3-state Potts model on the triangles-in-kagome lattice, with J₁, J₁′, J₂ and J₂′

The infinite triangles-in-kagome lattice has sites (2,0), (0,2), (2,2) of type A and (−1,−1), (2,−1), (1,1), (2,1), (−1,2), (1,2) of type B, repeated with periods (4,0) and (0,4), with metric R² = x² + xy + y². Each site has one of 3 colours s, and H = Σ J δ(sᵢ, sⱼ), counting each pair once, with couplings labelled by symmetry class.

class | R² | example | pairs per site
1 | 1 | (2,0) to (1,1), A–B | 4/3
1′ | 1 | (1,1) to (2,1), B–B | 2/3
2 | 3 | (2,0) to (1,2), A–B | 2/3
2′ | 3 | (2,−1) to (1,1), B–B | 2/3

Bound the ground-state energy per site, E₀, for (J₁, J₁′, J₂, J₂′) = (−3, 1, 1, 1), (−5, 4, 2, −2) and (−5, −4, 2, 2).

With spatial averages P = ⟨δ(sᵢ, sⱼ)⟩, the energy per site is E = (4/3)J₁P₁ + (2/3)J₁′P₁′ + (2/3)J₂P₂ + (2/3)J₂′P₂′. An inequality that holds in every state of a small cluster can be averaged over all the cluster's symmetry images. That makes it a linear constraint on these moments in any configuration, periodic or not. Below, a, b, c, … are the values on a cluster's sites, in order, and brackets give the classes of their pairs. Each step adds a constraint that the last optimum violates, and minimizes E again. The steps were picked from a wider search, with the final certificate known.

For (−3, 1, 1, 1), E = −4P₁ + (2/3)P₁′ + (2/3)P₂ + (2/3)P₂′. Term by term, E ≥ −4 at the moments (P₁, P₁′, P₂, P₂′) = (1, 0, 0, 0).
On the triangle a (2,−1), b (2,0), c (1,1) [ab, bc in class 1; ac in 2′], weights 1, −1, 1 give ⟨Σ N²⟩ = 3 − 4P₁ + 2P₂′ ≥ 1, or L₁ = 1 − 2P₁ + P₂′ ≥ 0. Here N is the total weight of the sites of one colour, and 3 integers with a given sum have the least Σ N² when as equal as possible. It was −1 at the last optimum; now linear programming gives E ≥ −10/3 at (1, 0, 0, 1).
On the equilateral triangle a (2,0), b (1,1), c (2,1) [ab, ac in 1; bc in 1′], weights −1, 1, 1 give ⟨Σ N²⟩ = 3 − 4P₁ + 2P₁′ ≥ 1, or L₂ = 1 − 2P₁ + P₁′ ≥ 0. It was −1; now E ≥ −8/3 at (1, 1, 0, 1).
On (2,0), (1,1), (1,2) [ab in 1; bc in 1′; ac in 2], weights 1, −1, 1 give ⟨Σ N²⟩ = 3 − 2P₁ − 2P₁′ + 2P₂ ≥ 1, or L₃ = 1 − P₁ − P₁′ + P₂ ≥ 0. It was −1; now E ≥ −20/9 at (2/3, 1/3, 0, 1/3).
The certificate is E + 20/9 = (2/3)L₁ + (10/9)L₂ + (4/9)L₃ + (2/9)P₂, in which no term is negative. From above, a search of periodic cells suggests colour 1 where y ≡ 2 mod 4; otherwise colour 2 (9-site cell). Per cell 8 of 12, 2 of 6, 0 of 6 and 2 of 6 pairs are alike, which matches the optimum, so E₀ = −20/9.
Relative to the ordering energy (a uniformly random configuration’s energy minus this one’s), −2/3 + 20/9 = 14/9, the gap went 114%, 71%, 29%, 0, and dropping one constraint reopens it to 29% (L₁), 71% (L₂) or 29% (L₃). For general couplings the multipliers are 2J₂′/3 on L₁, (2J₁′ − 4J₁ − 4J₂′)/9 on L₂, (−4J₁ − 4J₁′ − 4J₂′)/9 on L₃ and (4J₁ + 4J₁′ + 6J₂ + 4J₂′)/9 on P₂. Varying J₂ alone, the proof holds for J₂ ≥ 2/3. Below 2/3 the structure is beaten by colour 1 everywhere, with moments (1, 1, 1, 1).

For (−5, 4, 2, −2), E = −(20/3)P₁ + (8/3)P₁′ + (4/3)P₂ − (4/3)P₂′. With L₁ to L₃, E ≥ −44/9 at (2/3, 1/3, 0, 1).
The certificate is E + 44/9 = (28/9)L₂ + (4/9)L₃ + (8/9)P₂ + (4/3)(1 − P₂′). Take colour 1 at (0,−2), (1,−2), (2,−2), (2,−1), (−2,0), (2,0), (−2,1), (1,1), (−2,2), (−1,2), (0,2), (3,3); otherwise colour 2, with periods (4,4), (−4,8) (27-site cell). Per cell 24 of 36, 6 of 18, 0 of 18 and 18 of 18 pairs are alike, which matches the optimum, so E₀ = −44/9.
Relative to the ordering energy, −4/3 + 44/9 = 32/9, dropping one constraint reopens the gap to 88% (L₂) or 13% (L₃). The simpler choice of colour 1 where y ≡ 2 mod 4; otherwise colour 2 (9-site cell) has moments (2/3, 1/3, 0, 1/3), so the certificate's nonzero term is 1 − P₂′ = 2/3, and it lies (4/3)·(2/3) = 8/9 above the lower bound.

For (−5, −4, 2, 2), E = −(20/3)P₁ − (8/3)P₁′ + (4/3)P₂ + (4/3)P₂′. With L₁ to L₃, E ≥ −20/3 at (1, 1, 1, 1).
The certificate is E + 20/3 = (4/3)L₁ + (4/3)L₃ + (8/3)(1 − P₁) + (4/3)(1 − P₁′). Take colour 1 everywhere. Per cell 12 of 12, 6 of 6, 6 of 6 and 6 of 6 pairs are alike, which matches the optimum, so E₀ = −20/3.
Relative to the ordering energy, −20/9 + 20/3 = 40/9, dropping one constraint reopens the gap to 30% (L₁) or 30% (L₃). As P₂′ = 1 + L₁ − 2(1 − P₁), and P₂′ ≤ 1 always, any configuration within ε of E₀ has 1 − (3/4)ε ≤ P₂′ ≤ 1.

The searches whose results were kept took under 0.01 s, with candidate clusters and inequalities already listed.